The spinless Salpeter equation for two quarks of mass 1.6 GeV in a Cornell potential with a Gaussian contact term

In the continuum in three dimensions (ħ = c = 1, r in GeV⁻¹), H = 2√(p² + 2.56) + V(r), with V = −0.5/r + 0.18r − 0.6e^(−r²). Bound the lowest level E for ℓ = 0, 1 and 2. Gaps are relative to the kinetic energy, without the rest mass.

Bounds are rounded outwards (lower ones down, upper ones up). Gaps and other percentages come from the printed numbers.

Two local substitutes for the root give lower bounds. One is Herbst's inequality, which in the sector ℓ is |p| ≥ C/r with C = 2Γ(ℓ/2 + 1)²/Γ(ℓ/2 + ½)². It's applied after √(p² + 2.56) ≥ s|p| + 1.6√(1 − s²) for any s in [0, 1]. The other uses that the square root is operator monotone: for any φ(r), 2.56 + p² ≥ M = 2.56 + φ′ + (2ℓ + 2)φ/r − φ², so H ≥ V + 2√M if M ≥ 0. From above, the root lies below each tangent (2.56 + p² + μ²)/(2μ), which gives a Schrödinger operator, and Ritz's method can take it exactly in momentum space. All bounds are proved in interval arithmetic. Brackets show the gap to the best bound on the other side.

For ℓ = 0, where the kinetic energy is about 0.610 (uncertified):
- With C = 2/π and s = 0.57, V + 1.14C/r ≥ 0.065, with its minimum at r ≈ 0.58, and the mass adds about 2.6293, so E ≥ 2.694 (102%).
- φ = 0.5/r gives M = 0.25/r² + 2.56 and E ≥ 2.370 (155%), tightest at r ≈ 0.41.
- φ = 0.16/r + 1.23r/(0.5 + r) gives M = 0.1344/r² + 2.56 + 3.2964/(0.5 + r) − 1.23r/(0.5 + r)² − 1.5129r²/(0.5 + r)² and E ≥ 3.269 (8.0%), tightest at r ≈ 0.58 and 2.7.
- φ = 0.1/r + 1.076r/(0.5 + r) + 0.202e^(−0.2r) gives M = 0.09/r² + 2.56 + 0.3636e^(−0.2r)/r − 0.0404e^(−0.2r) + 3.0128/(0.5 + r) − 0.040804e^(−0.4r) − 0.434704r e^(−0.2r)/(0.5 + r) − 1.076r/(0.5 + r)² − 1.157776r²/(0.5 + r)² and E ≥ 3.284 (5.5%), tightest at r ≈ 0.12, 0.83 and 2.4.
- The best φ solves a Klein–Gordon problem: a validated node count shows 2.56 + p² ≥ max(3.301 − V, 0)²/4, so E ≥ 3.301 (2.7%).
- The nonrelativistic tangent μ = 1.6 adds 3.2 to the level of p²/1.6 + V, at most 0.2030, so E ≤ 3.403 (17%).
- The tangent μ = 1.87 adds about 3.2390 to the level of p²/1.87 + V, at most 0.1274, so E ≤ 3.367 (11%).
- The radial function e^(−1.1r) has ⟨V⟩ ≈ −0.4924 and ⟨p²⟩ = 1.21, so Jensen's inequality would put its kinetic term below 3.8833. Its momentum density, ∝ p²/(p² + 1.21)⁴, gives about 3.8110, so E ≤ 3.319 (3.0%).
- Polynomials of 4, 6 and 8 terms times e^(−3r) give E ≤ 3.3479, 3.3196 and 3.3175 (3.1 s).
So 3.301 ≤ E ≤ 3.3175, a gap of 2.7%. The last Ritz step gained 13% of that.

For ℓ = 1, where the kinetic energy is about 0.431 (uncertified):
- With C = π/2 and s = 0.45, V + 0.9C/r ≥ 0.8057, with its minimum at r ≈ 2.1, and the mass adds about 2.8577, so E ≥ 3.663 (52%).
- φ = 1.5/r gives M = 2.25/r² + 2.56 and E ≥ 3.630 (59%), tightest at r ≈ 1.8.
- φ = 0.58/r + 0.305r e^(−0.1r) gives M = 1.4036/r² + 2.56 + 1.1712e^(−0.1r) − 0.0305r e^(−0.1r) − 0.093025r²e^(−0.2r) and E ≥ 3.867 (4.4%), tightest at r ≈ 1.3 and 3.4.
- φ = 0.04/r + 0.3r e^(−0.1r) + 0.536r/(0.25 + r²) gives M = 0.1184/r² + 2.56 + 1.476e^(−0.1r) − 0.03r e^(−0.1r) − 0.09r²e^(−0.2r) + 2.63712/(0.25 + r²) − 0.3216r²e^(−0.1r)/(0.25 + r²) − 1.359296r²/(0.25 + r²)² and E ≥ 3.874 (2.8%), tightest at r ≈ 1.3 and 3.2.
- The best φ gives E ≥ 3.8847 (0.29%).
- The nonrelativistic tangent μ = 1.6 adds 3.2 to the level of p²/1.6 + V, at most 0.72356, so E ≤ 3.9236 (9.0%).
- The tangent μ = 1.81 adds about 3.22436 to the level of p²/1.81 + V, at most 0.67507, so E ≤ 3.8995 (3.4%).
- The radial function r e^(−0.9r) has ⟨V⟩ ≈ 0.24545 and ⟨p²⟩ = 0.81, so Jensen's inequality would put its kinetic term below 3.67152. Its momentum density, ∝ p⁴/(p² + 0.81)⁶, gives about 3.64751, so E ≤ 3.8930 (1.9%).
- Polynomials of 4, 6 and 8 terms times r e^(−2r) give E ≤ 3.891797, 3.885968 and 3.885949 (3.4 s).
So 3.8847 ≤ E ≤ 3.885949, a gap of 0.29%. The last Ritz step gained 1.5% of that.

For ℓ = 2, where the kinetic energy is about 0.456 (uncertified):
- With C = 8/π and s = 0.45, V + 0.9C/r ≥ 1.1358, with its minimum at r ≈ 3.2, and the mass adds about 2.8577, so E ≥ 3.993 (42%).
- φ = 2.5/r gives M = 6.25/r² + 2.56 and E ≥ 3.980 (45%), tightest at r ≈ 3.1.
- φ = 0.41/r + 22.65r/(100 + r²) gives M = 1.8819/r² + 2.56 + 139.977/(100 + r²) − 558.3225r²/(100 + r²)² and E ≥ 4.1829 (0.77%), tightest at r ≈ 1.7 and 4.7.
- φ = 0.371/r + 9.8r/(100 + r²) + 1.599r/(10 + r) gives M = 1.717359/r² + 2.56 + 10.006542/(10 + r) + 61.3284/(100 + r²) − 1.599r/(10 + r)² − 2.556801r²/(10 + r)² − 31.3404r²/((10 + r)(100 + r²)) − 115.64r²/(100 + r²)² and E ≥ 4.1845 (0.42%), tightest at r ≈ 1.5, 2.8 and 5.2.
- The best φ gives E ≥ 4.18587 (0.12%).
- The nonrelativistic tangent μ = 1.6 adds 3.2 to the level of p²/1.6 + V, at most 1.024281, so E ≤ 4.22429 (8.4%).
- The tangent μ = 1.83 adds about 3.228907 to the level of p²/1.83 + V, at most 0.966579, so E ≤ 4.19549 (2.1%).
- The radial function r² e^(−0.92r) has ⟨V⟩ ≈ 0.526272 and ⟨p²⟩ = 0.8464, so Jensen's inequality would put its kinetic term below 3.691288. Its momentum density, ∝ p⁶/(p² + 0.8464)⁸, gives about 3.673471, so E ≤ 4.19975 (3.0%).
- Polynomials of 4, 6 and 8 terms times r² e^(−2r) give E ≤ 4.196942, 4.186426 and 4.186396 (3.5 s).
So 4.18587 ≤ E ≤ 4.186396, a gap of 0.12%. The last Ritz step gained 5.7% of that.

The step from ℓ = 0 to ℓ = 1 is therefore between 0.567 and 0.585 GeV.